Ising triangular tube, with J₁, J₂, J₃ and h

Each cell of an infinite triangular tube has spins a, b and c, each ±1. A prime marks a spin of the previous cell. The energy is the sum over cells of w = J₁(ab + bc + ac) + J₂(aa′ + bb′ + cc′) + J₃(aba′b′ + bcb′c′ + aca′c′) − h(a + b + c). Bound the least energy per cell, E₀, over all sequences, for (J₁, J₂, J₃, h) = (7, −4, 4, 9), (−5, 3, −2, 5) and (3, 3, 5, 12).

A sequence is a walk v → v′ on 8 states, the last cell, and w(x) is the cost of appending x. For any function u, u(v′) − u(v) telescopes, so E₀ ≥ min [w + u(v′) − u(v)] over all steps. Any cycle's mean cost is an upper bound, and the best u reaches the minimum mean cycle.

For (7, −4, 4, 9), no step is cheaper than appending ++− to +++, so E₀ ≥ −7 − 4 − 4 − 9 = −24. Let fₖ(v) = min [w + fₖ₋₁(v′)], with f₀ = 0, be the least cost of k steps from v.

v | w(+++) | w(++−) | w(+−+) | w(+−−) | w(−++) | w(−+−) | w(−−+) | w(−−−) | f₁ | f₂ | f₃ | f₄
+++ | −6 | −24 | −24 | 2 | −24 | 2 | 2 | 72 | −24 | −40 | −62 | −78
++− | −14 | −16 | −16 | −6 | −16 | −6 | 26 | 48 | −16 | −38 | −54 | −76
+−+ | −14 | −16 | −16 | −6 | −16 | 26 | −6 | 48 | −16 | −38 | −54 | −76
+−− | −6 | −24 | −24 | 2 | 8 | 2 | 2 | 40 | −24 | −40 | −62 | −78
−++ | −14 | −16 | −16 | 26 | −16 | −6 | −6 | 48 | −16 | −38 | −54 | −76
−+− | −6 | −24 | 8 | 2 | −24 | 2 | 2 | 40 | −24 | −40 | −62 | −78
−−+ | −6 | 8 | −24 | 2 | −24 | 2 | 2 | 40 | −24 | −40 | −62 | −78
−−− | 18 | −16 | −16 | −6 | −16 | −6 | −6 | 48 | −16 | −32 | −54 | −70

Cutting the walk into free pieces of k steps gives E₀ ≥ min fₖ/k = −24, −20, −62/3, −39/2. Karp's algorithm finds the cycle (+++ ++−), which gives E₀ ≤ −19, leaving gaps of 7.5%, 1.5%, 2.5%, 0.75%. Gaps are relative to the full range of the energy per cell, from the minimum to the maximum mean cycle, 67. Take u = min [fₖ + 19k] over k = 0 to 4. Then no excess Δ = w + u(v′) − u(v) + 19 is negative:

v | u | Δ(+++) | Δ(++−) | Δ(+−+) | Δ(+−−) | Δ(−++) | Δ(−+−) | Δ(−−+) | Δ(−−−)
+++ | −5 | 13 | 0 | 0 | 21 | 0 | 21 | 21 | 96
++− | 0 | 0 | 3 | 3 | 8 | 3 | 8 | 40 | 67
+−+ | 0 | 0 | 3 | 3 | 8 | 3 | 40 | 8 | 67
+−− | −5 | 13 | 0 | 0 | 21 | 32 | 21 | 21 | 64
−++ | 0 | 0 | 3 | 3 | 40 | 3 | 8 | 8 | 67
−+− | −5 | 13 | 0 | 32 | 21 | 0 | 21 | 21 | 64
−−+ | −5 | 13 | 32 | 0 | 21 | 0 | 21 | 21 | 64
−−− | 0 | 32 | 3 | 3 | 8 | 3 | 8 | 8 | 67

Δ vanishes along ++− → +++ → ++−, which repeats (+++ ++−), so E₀ = J₁ + J₂ − J₃ − 2h = −19. Other cycles, such as (+++ +−+) and (+++ −++), have no excess either. In all, 6 steps on 4 states lie on such cycles. The largest eigenvalue of their adjacency matrix is the root 1.7321 of x² − 3, whose logarithm, 0.549, is the residual entropy per cell. Now vary J₂ alone. As E₀ is concave, certificates at the crossings and limits (not shown) prove the whole table.

a ground state | E₀ | range
(++−) | 3J₂ − 4 | J₂ ≤ −11/2
(+++ ++−) | J₂ − 15 | −11/2 ≤ J₂ ≤ −5/2
(++− +−+) | −20 − J₂ | −5/2 ≤ J₂ ≤ 25/2
(++− −−+) | 5 − 3J₂ | J₂ ≥ 25/2

For (−5, 3, −2, 5), no step is cheaper than appending +++ to −−−, so E₀ ≥ −15 − 9 − 6 − 15 = −45.

v | w(+++) | w(++−) | w(+−+) | w(+−−) | w(−++) | w(−+−) | w(−−+) | w(−−−) | f₁ | f₂ | f₃ | f₄
+++ | −27 | 5 | 5 | 9 | 5 | 9 | 9 | −15 | −27 | −60 | −87 | −120
++− | −25 | 3 | −1 | 15 | −1 | 15 | −5 | −1 | −25 | −52 | −85 | −112
+−+ | −25 | −1 | 3 | 15 | −1 | −5 | 15 | −1 | −25 | −52 | −85 | −112
+−− | −31 | 5 | 5 | 13 | −15 | 9 | 9 | 5 | −31 | −58 | −91 | −118
−++ | −25 | −1 | −1 | −5 | 3 | 15 | 15 | −1 | −25 | −52 | −85 | −112
−+− | −31 | 5 | −15 | 9 | 5 | 13 | 9 | 5 | −31 | −58 | −91 | −118
−−+ | −31 | −15 | 5 | 9 | 5 | 9 | 13 | 5 | −31 | −58 | −91 | −118
−−− | −45 | −1 | −1 | 15 | −1 | 15 | 15 | 3 | −45 | −72 | −105 | −132

So E₀ ≥ min fₖ/k = −45, −36, −35, −33. Karp's algorithm finds the cycle (+++ −−−), which gives E₀ ≤ −30, leaving gaps of 35%, 14%, 12%, 7.0%. Gaps are relative to the full range, 43. Take u = min [fₖ + 30k] over k = 0 to 4. Then no excess Δ = w + u(v′) − u(v) + 30 is negative:

v | u | Δ(+++) | Δ(++−) | Δ(+−+) | Δ(+−−) | Δ(−++) | Δ(−+−) | Δ(−−+) | Δ(−−−)
+++ | 0 | 3 | 35 | 35 | 38 | 35 | 38 | 38 | 0
++− | 0 | 5 | 33 | 29 | 44 | 29 | 44 | 24 | 14
+−+ | 0 | 5 | 29 | 33 | 44 | 29 | 24 | 44 | 14
+−− | −1 | 0 | 36 | 36 | 43 | 16 | 39 | 39 | 21
−++ | 0 | 5 | 29 | 29 | 24 | 33 | 44 | 44 | 14
−+− | −1 | 0 | 36 | 16 | 39 | 36 | 43 | 39 | 21
−−+ | −1 | 0 | 16 | 36 | 39 | 36 | 39 | 43 | 21
−−− | −15 | 0 | 44 | 44 | 59 | 44 | 59 | 59 | 33

Δ vanishes along −−− → +++ → −−−, which repeats (+++ −−−), so E₀ = 3J₁ − 3J₂ + 3J₃ = −30. No other cycle ties. A cheapest fault, …(+++ −−−) +++ +++ −−− (+++ −−−)…, pays 3 on +++ → +++. Now vary h ≥ 0 alone.

a ground state | E₀ | range
(+++ −−−) | −30 | 0 ≤ h ≤ 6
(+++) | −12 − 3h | h ≥ 6

For (3, 3, 5, 12), no step is cheaper than appending +++ to +−−, so E₀ ≥ 9 − 3 − 5 − 36 = −35.

v | w(+++) | w(++−) | w(+−+) | w(+−−) | w(−++) | w(−+−) | w(−−+) | w(−−−) | f₁ | f₂ | f₃ | f₄
+++ | −3 | −17 | −17 | 1 | −17 | 1 | 1 | 51 | −17 | −46 | −69 | −92
++− | −29 | 9 | −23 | 7 | −23 | 7 | 15 | 37 | −29 | −52 | −75 | −98
+−+ | −29 | −23 | 9 | 7 | −23 | 15 | 7 | 37 | −29 | −52 | −75 | −98
+−− | −35 | −17 | −17 | 33 | −9 | 1 | 1 | 43 | −35 | −52 | −81 | −104
−++ | −29 | −23 | −23 | 15 | 9 | 7 | 7 | 37 | −29 | −52 | −75 | −98
−+− | −35 | −17 | −9 | 1 | −17 | 33 | 1 | 43 | −35 | −52 | −81 | −104
−−+ | −35 | −9 | −17 | 1 | −17 | 1 | 33 | 43 | −35 | −52 | −81 | −104
−−− | −21 | −23 | −23 | 7 | −23 | 7 | 7 | 69 | −23 | −52 | −75 | −98

So E₀ ≥ min fₖ/k = −35, −26, −27, −26. Karp's algorithm finds the cycle (+++ ++−), which gives E₀ ≤ −23, leaving gaps of 13%, 3.3%, 4.3%, 3.3%. Gaps are relative to the full range, 92. Take u = min [fₖ + 23k] over k = 0 to 4. Then no excess Δ = w + u(v′) − u(v) + 23 is negative:

v | u | Δ(+++) | Δ(++−) | Δ(+−+) | Δ(+−−) | Δ(−++) | Δ(−+−) | Δ(−−+) | Δ(−−−)
+++ | 0 | 20 | 0 | 0 | 12 | 0 | 12 | 12 | 68
++− | −6 | 0 | 32 | 0 | 24 | 0 | 24 | 32 | 60
+−+ | −6 | 0 | 0 | 32 | 24 | 0 | 32 | 24 | 60
+−− | −12 | 0 | 12 | 12 | 56 | 20 | 24 | 24 | 72
−++ | −6 | 0 | 0 | 0 | 32 | 32 | 24 | 24 | 60
−+− | −12 | 0 | 12 | 20 | 24 | 12 | 56 | 24 | 72
−−+ | −12 | 0 | 20 | 12 | 24 | 12 | 24 | 56 | 72
−−− | −6 | 8 | 0 | 0 | 24 | 0 | 24 | 24 | 92

Δ vanishes along ++− → +++ → ++−, which repeats (+++ ++−), so E₀ = J₁ + J₂ − J₃ − 2h = −23. Other cycles, such as (+++ +−+), (+++ −++), (++− +−+) and (++− −++), have no excess either. In all, 12 steps on 4 states lie on such cycles. The largest eigenvalue of their adjacency matrix is 3, whose logarithm, 1.099, is the residual entropy per cell. Now vary h ≥ 0 alone.

a ground state | E₀ | range
(++− +−+) | −11 − h | 0 ≤ h ≤ 12
(+++ ++−) | 1 − 2h | 12 ≤ h ≤ 32
(+++) | 33 − 3h | h ≥ 32